A sum of squares for free fermions on a graph of six sites and eight bonds

The c are fermion operators, and n = c†c. There are N particles. Enclose the lowest eigenvalue E₀ of
  (a) H = 2n₂ + 2n₃ − (c†₁c₂ + c†₁c₃ + c†₂c₃ + c†₂c₄ + c†₃c₄ + c†₄c₅ + c†₄c₆ − c†₅c₆ + h.c.); N = 3
  (b) H = n₄ − (2c†₁c₂ + 2c†₁c₃ + c†₂c₃ + c†₂c₄ + c†₃c₄ + c†₄c₅ + c†₄c₆ + 2c†₅c₆ + h.c.); N = 3

Bounds are rounded outwards (lower ones down, upper ones up). Unless stated otherwise, percentages come from the rounded numbers as printed.

(a) The aim is to write the energy as a constant plus squares A†A, whose means cannot be negative. H is unchanged by complex conjugation and the site permutations (2 3) and (5 6). Average the ground state over the group that these generate, and write ≃ between operators that then have equal means. Then H ≃ 4n₂ − 4c†₁c₂ − 2c†₂c₃ − 4c†₂c₄ − 4c†₄c₅ + 2c†₅c₆. Take
  A₁ = c₁ − 7c₂ + 9c₃ − 8c₄ + 8c₅ + 8c₆
    A₁†A₁ = n₁ + 49n₂ + 81n₃ + 64n₄ + 64n₅ + 64n₆ − (7c†₁c₂ − 9c†₁c₃ + 8c†₁c₄ − 8c†₁c₅ − 8c†₁c₆ + 63c†₂c₃ − 56c†₂c₄ + 56c†₂c₅ + 56c†₂c₆ + 72c†₃c₄ − 72c†₃c₅ − 72c†₃c₆ + 64c†₄c₅ + 64c†₄c₆ − 64c†₅c₆ + h.c.) ≃ n₁ + 130n₂ + 64n₄ + 128n₅ + 4c†₁c₂ − 16c†₁c₄ + 32c†₁c₅ − 126c†₂c₃ − 32c†₂c₄ + 64c†₂c₅ − 256c†₄c₅ + 128c†₅c₆
  A₂ = 3c₁ − 7c₂ + 2c₄
    A₂†A₂ = 9n₁ + 49n₂ + 4n₄ − (21c†₁c₂ − 6c†₁c₄ + 14c†₂c₄ + h.c.) ≃ 9n₁ + 49n₂ + 4n₄ − 42c†₁c₂ + 12c†₁c₄ − 28c†₂c₄
  A₃ = 4c†₁ + 4c†₂ + 4c†₃ + 7c†₄ − 2c†₅ + 6c†₆
    A₃†A₃ = 137 − 16n₁ − 16n₂ − 16n₃ − 49n₄ − 4n₅ − 36n₆ − (16c†₁c₂ + 16c†₁c₃ + 28c†₁c₄ − 8c†₁c₅ + 24c†₁c₆ + 16c†₂c₃ + 28c†₂c₄ − 8c†₂c₅ + 24c†₂c₆ + 28c†₃c₄ − 8c†₃c₅ + 24c†₃c₆ − 14c†₄c₅ + 42c†₄c₆ − 12c†₅c₆ + h.c.) ≃ 137 − 16n₁ − 32n₂ − 49n₄ − 40n₅ − 64c†₁c₂ − 56c†₁c₄ − 32c†₁c₅ − 32c†₂c₃ − 112c†₂c₄ − 64c†₂c₅ − 56c†₄c₅ + 24c†₅c₆
  (Σn − 3) ≃ −3 + n₁ + 2n₂ + n₄ + 2n₅, whose mean is 0
Let W = A₁†A₁ + 6A₂†A₂ + A₃†A₃ − 39(Σn − 3), and compare it with the energy term by term:
operator | coefficient in W | in 80H
c†₁c₂ | 4 + 6·(−42) − 64 = −312 | −320
c†₂c₃ | −126 − 32 = −158 | −160
c†₂c₄ | −32 + 6·(−28) − 112 = −312 | −320
c†₄c₅ | −256 − 56 = −312 | −320
c†₅c₆ | 128 + 24 = 152 | 160
n₂ | 130 + 6·49 − 32 − 39·2 = 314 | 320
n₁ | 1 + 6·9 − 16 − 39 = 0 | 0
c†₁c₄ | −16 + 6·12 − 56 = 0 | 0
c†₁c₅ | 32 − 32 = 0 | 0
c†₂c₅ | 64 − 64 = 0 | 0
n₄ | 64 + 6·4 − 49 − 39 = 0 | 0
n₅ | 128 − 40 − 39·2 = 10 | 0
1 | 137 − 39·(−3) = 254 | 0
So 80H ≃ W − 254 + 6n₂ − 10n₅ − 8c†₁c₂ − 2c†₂c₃ − 8c†₂c₄ − 8c†₄c₅ + 8c†₅c₆. As ⟨W⟩ ≥ 0 and products of n's have means in [0, 1] and the other terms in [−½, ½], E₀ ≥ (−254 − 10 − 4 − 1 − 4 − 4 − 4)/80 = −3.5125.

For an upper bound, fill the orthogonal orbitals (−1, 0, 0, 2, 1, 1), (0, 0, 0, 0, 1, −1) and (2, 1, 1, 1, 0, 0). Then γᵢⱼ = ⟨c†ᵢcⱼ⟩ is the sum of vᵢvⱼ/|v|² over the orbitals v, so γ₁₁ = γ₄₄ = 5/7, γ₂₂ = γ₃₃ = γ₂₃ = γ₂₄ = γ₃₄ = 1/7, γ₅₅ = γ₆₆ = 9/14, γ₁₂ = γ₁₃ = γ₄₅ = γ₄₆ = 2/7, γ₅₆ = −5/14. This gives −8·(2/7) − 6·(1/7) + 2·(−5/14) = −27/7 from the hopping and 4·(1/7) = 4/7 from the site terms. So ⟨H⟩ = −23/7 ≤ −3.2857.

Hence −3.5125 ≤ E₀ ≤ −3.2857, a gap of 5.9% of the energy that the trial state gains by hopping (3.857). Numerically (uncertified) E₀ ≈ −3.3492, so the lower bound has 72% of the slack. Of the unrounded lower bound's slack in the ground state, in shares rounded to add up, the squares in turn hold 2%, under 1%, 3%, and the leftover terms 95%.

(b) Average as before. Then H ≃ n₄ − 8c†₁c₂ − 2c†₂c₃ − 4c†₂c₄ − 4c†₄c₅ − 4c†₅c₆. Take
  A₁ = c₁ − c₂ − c₃ + c₄ + c₅ − c₆
    A₁†A₁ = n₁ + n₂ + n₃ + n₄ + n₅ + n₆ − (c†₁c₂ + c†₁c₃ − c†₁c₄ − c†₁c₅ + c†₁c₆ − c†₂c₃ + c†₂c₄ + c†₂c₅ − c†₂c₆ + c†₃c₄ + c†₃c₅ − c†₃c₆ − c†₄c₅ + c†₄c₆ + c†₅c₆ + h.c.) ≃ n₁ + 2n₂ + n₄ + 2n₅ − 4c†₁c₂ + 2c†₁c₄ + 2c†₂c₃ − 4c†₂c₄ − 2c†₅c₆
  A₂ = 2c†₄ + 3c†₅ + 3c†₆
    A₂†A₂ = 22 − 4n₄ − 9n₅ − 9n₆ − (6c†₄c₅ + 6c†₄c₆ + 9c†₅c₆ + h.c.) ≃ 22 − 4n₄ − 18n₅ − 24c†₄c₅ − 18c†₅c₆
  A₃ = 3c†₁ + 3c†₂ + 3c†₃ + c†₄
    A₃†A₃ = 28 − 9n₁ − 9n₂ − 9n₃ − n₄ − (9c†₁c₂ + 9c†₁c₃ + 3c†₁c₄ + 9c†₂c₃ + 3c†₂c₄ + 3c†₃c₄ + h.c.) ≃ 28 − 9n₁ − 18n₂ − n₄ − 36c†₁c₂ − 6c†₁c₄ − 18c†₂c₃ − 12c†₂c₄
  (Σn − 3) ≃ −3 + n₁ + 2n₂ + n₄ + 2n₅, whose mean is 0
Let W = 3A₁†A₁ + A₂†A₂ + A₃†A₃ + 6(Σn − 3):
operator | in W | in 6H
c†₁c₂ | 3·(−4) − 36 = −48 | −48
c†₂c₃ | 3·2 − 18 = −12 | −12
c†₂c₄ | 3·(−4) − 12 = −24 | −24
c†₄c₅ | −24 | −24
c†₅c₆ | 3·(−2) − 18 = −24 | −24
n₄ | 3 − 4 − 1 + 6 = 4 | 6
n₁ | 3 − 9 + 6 = 0 | 0
c†₁c₄ | 3·2 − 6 = 0 | 0
n₂ | 3·2 − 18 + 6·2 = 0 | 0
n₅ | 3·2 − 18 + 6·2 = 0 | 0
1 | 22 + 28 + 6·(−3) = 32 | 0
So 6H ≃ W − 32 + 2n₄. Thus E₀ ≥ −16/3 ≥ −5.3334.

For an upper bound, fill the orthogonal orbitals (0, −1, 1, 0, 0, 0), (1, 1, 1, 1, 1, 1) and (−3, −2, −2, 1, 3, 3). Then γ₁₁ = γ₅₅ = γ₆₆ = γ₅₆ = 5/12, γ₂₂ = γ₃₃ = 7/9, γ₄₄ = 7/36, γ₁₂ = γ₁₃ = 1/3, γ₂₃ = −2/9, γ₂₄ = γ₃₄ = 1/9, γ₄₅ = γ₄₆ = 1/4. This gives −8·(1/3) − 2·(−2/9) − 4·(1/9) − 4·(1/4) − 4·(5/12) = −16/3 from the hopping and 7/36 from the site terms. So ⟨H⟩ = −185/36 ≤ −5.1388.

Hence −5.3334 ≤ E₀ ≤ −5.1388, a gap of 3.6% of the energy that the trial state gains by hopping (5.333). Numerically E₀ ≈ −5.1575, so the lower bound has 90% of the slack. The squares hold 42%, 18%, 9%, and the leftover terms 31%.